Building the Kantorovich potential of four electrons on 9 sites of a simple cubic lattice

A finite lattice model has four electrons, at most one per site. The sites are A (2,0,0), B (3,0,0), C (4,0,0), D (0,0,1), E (1,0,1), F (2,0,1), G (3,0,1), H (0,0,2), J (0,1,2). The Coulomb pair energy 60/r is rounded to w = 60, 42, 35, 30, 27, 24, 21, 20, 19, 18, 17, 16, 15, 13, 13 at squared distances r² = 1, 2, 3, 4, 5, 6, 8, 9, 10, 11, 13, 14, 17, 20, 21. The mean occupations are ρ = A 0.9, B 0.6, C 0.3, D 0.2, E 0.3, F 0.6, G 0.9, H 0.1, J 0.1. A plan is a mixture of configurations (lists of occupied sites) with these means, and V is the least mean repulsion of any plan. No quantum state with these occupations has less.

The pair energies are
   B  C  D  E  F  G  H  J
A 60 30 27 42 60 42 21 20
B    60 19 27 42 60 17 16
C       15 19 27 42 13 13
D          60 30 20 60 42
E             60 30 42 35
F                60 27 24
G                   19 18
H                      60

Given any potential u on the sites, call a configuration's repulsion minus its sum of u its net energy. If c is the lowest of the 126 net energies, averaging gives V ≥ c + Σ u_i ρ_i. Start from the Fermi–Amaldi potential, 3/4 of Σ_{j≠i} w_ij ρ_j, rounded: u = A 106, B 125, C 96, D 78, E 107, F 128, G 104, H 73, J 65. The lowest is BCFH, with c = 186 − 125 − 96 − 128 − 73 = −236, so V ≥ −236 + 431.1 = 195.1.

If every lowest configuration has at most k electrons in a set S, but ρ(S) > k, raising u on S by δ gains δ(ρ(S) − k), until a fuller configuration ties. Each step scans many sets for an S with a large gain. It lists the configurations that are lowest, then one that ties with them soonest and its present net energy.
1. S = ABFG has ρ = 3 but gets 2 from BCFH. ABFH has 3 there, at 227 − 106 − 125 − 128 − 73 = −205, so δ = 31. Now u = (137, 156, 96, 78, 107, 159, 135, 73, 65), c = −298, V ≥ 226.1.
2. S = AEFG has ρ = 2.7 but gets at most 2 from ABFH, BCFH, BFGH. BEFG has 3 there, at 279 − 156 − 107 − 159 − 135 = −278, so δ = 20. Now u = (157, 156, 96, 78, 127, 179, 155, 73, 65), c = −338, V ≥ 240.1.
3. S = ACGJ has ρ = 2.2 but gets 1 from ABFH, BEFG, BFGH. ABFJ has 2 there, at 222 − 157 − 156 − 179 − 65 = −335, so δ = 3. Now u = (160, 156, 99, 78, 127, 179, 158, 73, 68), c = −341, V ≥ 243.7.
4. S = ABCFG has ρ = 3.3 but gets 3 from ABFH, ABFJ, AFGH, AFGJ, BEFG, BFGH, BFGJ. ACFG has 4 there, at 261 − 160 − 99 − 179 − 158 = −335, so δ = 6. Now u = (166, 162, 105, 78, 127, 185, 164, 73, 68), c = −359, V ≥ 245.5.
5. S = ABCDGHJ has ρ = 3.1 but gets at most 3 from ABFH, ABFJ, ACFG, AFGH, AFGJ, BEFG, BFGH, BFGJ. ABGH has 4 there, at 219 − 166 − 162 − 164 − 73 = −346, so δ = 13. Now u = (179, 175, 118, 91, 127, 185, 177, 86, 81), c = −398, V ≥ 246.8.
6. S = DE has ρ = 0.5 but gets none from ABFH, ABFJ, ABGH, ACFG, AFGH, AFGJ, BFGH, BFGJ. ABEG has 1 there, at 261 − 179 − 175 − 127 − 177 = −397, so δ = 1. Now u = (179, 175, 118, 92, 128, 185, 177, 86, 81), c = −398, V ≥ 247.3.
7. S = AD has ρ = 1.1 but gets at most 1 from ABEG, ABFH, ABFJ, ABGH, ACFG, AFGH, AFGJ, BDFG, BFGH, BFGJ. ABDG has 2 there, at 228 − 179 − 175 − 92 − 177 = −395, so δ = 3. Now u = (182, 175, 118, 95, 128, 185, 177, 86, 81), c = −401, V ≥ 247.6.

The lowest configurations can now be mixed into ρ, and such a plan attains the bound:
probability | configuration | repulsion | sum of u
0.3 | ABEG | 60 + 42 + 42 + 27 + 60 + 30 = 261 | 662
0.3 | ACFG | 30 + 60 + 42 + 27 + 42 + 60 = 261 | 662
0.1 | ABDG | 60 + 27 + 42 + 19 + 60 + 20 = 228 | 629
0.1 | ABFJ | 60 + 60 + 20 + 42 + 16 + 24 = 222 | 623
0.1 | AFGH | 60 + 42 + 21 + 60 + 27 + 19 = 229 | 630
0.1 | BDFG | 19 + 42 + 60 + 30 + 20 + 60 = 231 | 632
Hence V = 0.3·261 + 0.3·261 + 0.1·228 + 0.1·222 + 0.1·229 + 0.1·231 = 247.6, which is 39.68 below the mean field, Σ_{i<j} w_ij ρ_i ρ_j = 287.28. Relative to that 39.68, the gap was 132% initially, 19% after step 2, 5.3% after step 4 and 0.76% after step 6.